A one-dimensional complex A₃BC with contact forces

The real line holds three bosons A of mass 2 and charge −1, one particle B of mass 9 and charge −1 and one particle C of mass 2 and charge 6. H = Σpᵢ²/2mᵢ + Σgᵢⱼδ(xᵢ − xⱼ) over ten pairs (ħ = 1), with the charges' products g(AA) = 1, g(AB) = 1, g(AC) = −6 and g(BC) = −6. Is A₃BC stable, and where is the bottom E of its spectrum?

Decimal bounds, including those on the margin of stability, are rounded outwards (lower ones down, upper ones up). Percentages come from the printed bounds.

A pair of reduced mass μ has the cusp exp(−κ|x|), with κ = −μg: κ(AA) = −1 × 1 = −1, κ(AB) = −1 × 18/11 = −18/11, κ(AC) = 6 × 1 = 6 and κ(BC) = 6 × 18/11 = 108/11. So AC is bound at −½ × 6 × 6 = −18 and BC is bound at −½ × 108/11 × 6 = −324/11.

Hall–Post: the internal kinetic energy is the sum of the pairs' relative ones with weights (mᵢ + mⱼ)/17, and each weight divides that pair's energy. Dropping the AA and AB repulsion leaves E ≥ −3 × 18/(4/17) − (324/11)/(11/17) = −66555/242 ≥ −275.0207.

Barta: E is at least the least Hψ/ψ of any positive ψ. The product ψ of the ten cusps cancels every δ, and decays in each gap at the rate a = Σκ of the pairs spanning it. With vᵢ = −∂ᵢ ln ψ/mᵢ, the ten orderings up to reflection have
ordering | a | v | Hψ/ψ = −Σ½mv² | probability, rounded to sum to 1
AAABC | 26/11, 74/11, 144/11, 306/11 | −13/11, −24/11, −35/11, −18/11, 153/11 | −26837/121 | 0.0217
AAACB | 26/11, 74/11, 144/11, 54/11 | −13/11, −24/11, −35/11, 45/11, 6/11 | −4157/121 | 0.1227
AABAC | 26/11, 74/11, 200/11, 306/11 | −13/11, −24/11, −14/11, −53/11, 153/11 | −27845/121 | 0.0156
AABCA | 26/11, 74/11, 200/11, 26/11 | −13/11, −24/11, −14/11, 87/11, 13/11 | −9365/121 | 0.1834
AACAB | 26/11, 74/11, 116/11, 54/11 | −13/11, −24/11, −21/11, 31/11, 6/11 | −2309/121 | 0.1523
AACBA | 26/11, 74/11, 116/11, 26/11 | −13/11, −24/11, −21/11, 10/11, 13/11 | −1805/121 | 0.3163
ABAAC | 26/11, 116/11, 200/11, 306/11 | −13/11, −10/11, −42/11, −53/11, 153/11 | −28601/121 | 0.0099
ABACA | 26/11, 116/11, 200/11, 26/11 | −13/11, −10/11, −42/11, 87/11, 13/11 | −10121/121 | 0.1170
ACAAB | 26/11, 200/11, 116/11, 54/11 | −13/11, −87/11, 42/11, 31/11, 6/11 | −10625/121 | 0.0563
BAAAC | 54/11, 116/11, 200/11, 306/11 | −6/11, −31/11, −42/11, −53/11, 153/11 | −29105/121 | 0.0048
The least value, in BAAAC, proves E ≥ −29105/121 ≥ −240.5372. The probabilities go as 1/Πa, and averaging with their unrounded values gives E ≤ −52.6618.

The v need not be a gradient. Squaring ∂ᵢ + mᵢvᵢ proves E ≥ −max Σ½mv² whenever the separation speeds of two neighbours, before and after their exchange, add up to at least −2g: −2 for AA, −2 for AB, 12 for AC and 12 for BC. The optimum rounds to this, with v reversed and negated in mirror images.
ordering | v | Σ½mv²
AAABC | −0.51, −1.51, −2.51, −0.87, 8.43 | 83.31125
AAACB | −3.04, −4.04, −5.04, −0.01, 2.69 | 83.52735
AABAC | −0.04, −1.04, −0.58, −4.22, 7.94 | 83.449
AABCA | −1.94, −2.94, −1.4, 5.65, 5.49 | 83.2898
AACAB | −4.23, −5.23, −2.27, 4.7, 1.56 | 83.4399
AACBA | −4.27, −5.27, −2.9, 2.05, 3.19 | 83.50315
ABAAC | 0, −0.29, −2.75, −3.75, 7.84 | 83.46905
ABACA | −1.44, −1.01, −4.55, 5.08, 5.49 | 83.31305
ACAAB | −5.49, −4.91, 4.13, 3.13, 0.7 | 83.307
BAAAC | 0, −1.6, −2.6, −3.6, 7.82 | 83.4324
In AABCA, for instance, AA has 2 × (−1) = −2, AB has 1.54 − 3.54 = −2 with ABACA, BC has 7.05 + 4.95 = 12 with AACBA and CA has −0.16 + 12.16 = 12 with AABAC. Hence E ≥ −83.52735.

For an upper bound, let the rate in a gap depend freely on the two groups that it separates: a = 6 for A–A₂BC, 12.5 for B–A₃C, 21.1 for C–A₃B, 12 for A₂–ABC, 16.4 for AB–A₂C, 19.2 for AC–A₂B and 17.1 for BC–A₃.
ordering | probability, rounded to sum to 1 | v | Σ½mv² | contacts Σga
AAABC | 0.0606 | −3, −3, −2.55, −4/9, 10.55 | 136.7 | 6 + 12 + 17.1 − 126.6 = −91.5
AAACB | 0.1023 | −3, −3, −2.55, 2.3, 25/18 | 38.47 | 6 + 12 − 102.6 − 75 = −159.6
AABAC | 0.0540 | −3, −3, −0.8, −0.95, 10.55 | 133.1 | 6 + 12 + 19.2 − 126.6 = −89.4
AABCA | 0.1899 | −3, −3, −0.8, 6.6, 3 | 73.44 | 6 + 12 − 115.2 − 36 = −133.2
AACAB | 0.1067 | −3, −3, −2.2, 1.95, 25/18 | 35.32 | 6 − 72 − 98.4 + 12.5 = −151.9
AACBA | 0.2223 | −3, −3, −2.2, 52/45, 3 | 37.85 | 6 − 72 − 98.4 + 6 = −158.4
ABAAC | 0.0395 | −3, −52/45, −1.4, −0.95, 10.55 | 129.2 | 6 + 16.4 + 19.2 − 126.6 = −85
ABACA | 0.1390 | −3, −52/45, −1.4, 6.6, 3 | 69.53 | 6 + 16.4 − 115.2 − 36 = −128.8
ACAAB | 0.0667 | −3, −6.6, 1.4, 1.95, 25/18 | 67.00 | −36 − 115.2 + 16.4 + 12.5 = −122.3
BAAAC | 0.0190 | −25/18, −1.95, −1.4, −0.95, 10.55 | 126.6 | 12.5 + 16.4 + 19.2 − 126.6 = −78.5
The unrounded entries give E ≤ −67.1503, and sums of 3, 8 and 24 such functions, with identical particles told apart and then symmetrized, give −68.2251, −70.3309 and −71.3119 (4.0 s).

Against E ≤ −71.3119, relative gaps are 286% for Hall–Post, 237% for Barta and 17% for the unrounded v, whose bound is −83.3958 (30 ms). Dropping the AA repulsion lowers that to −91.293. Dropping the AB repulsion lowers that to −93.701. Uncertified, the optimum's multipliers (and the trial state) give probability 0.150 (0.205) to AACBA, 0.167 (0.194) to AABCA and 0.136 (0.140) to ABACA, the trial state's three likeliest orderings, while ⟨δ⟩ is 2.13 (2.88) for AA, 2.73 (4.01) for AB, 6.52 (5.71) for AC and 10.68 (10.16) for BC.

The same bound on the fragments gives thresholds of at least −67.6681 for A + A₂BC, at least −52.2067 for B + A₃C, at least −49.7486 for A₂ + ABC, at least −35.7537 for AB + A₂C, −324/11 for BC + A₃, −18 for AC + A₂B and 0 for C + A₃B. So A₃BC is stable, by at least 3.6438, or about 5.1% of |E|.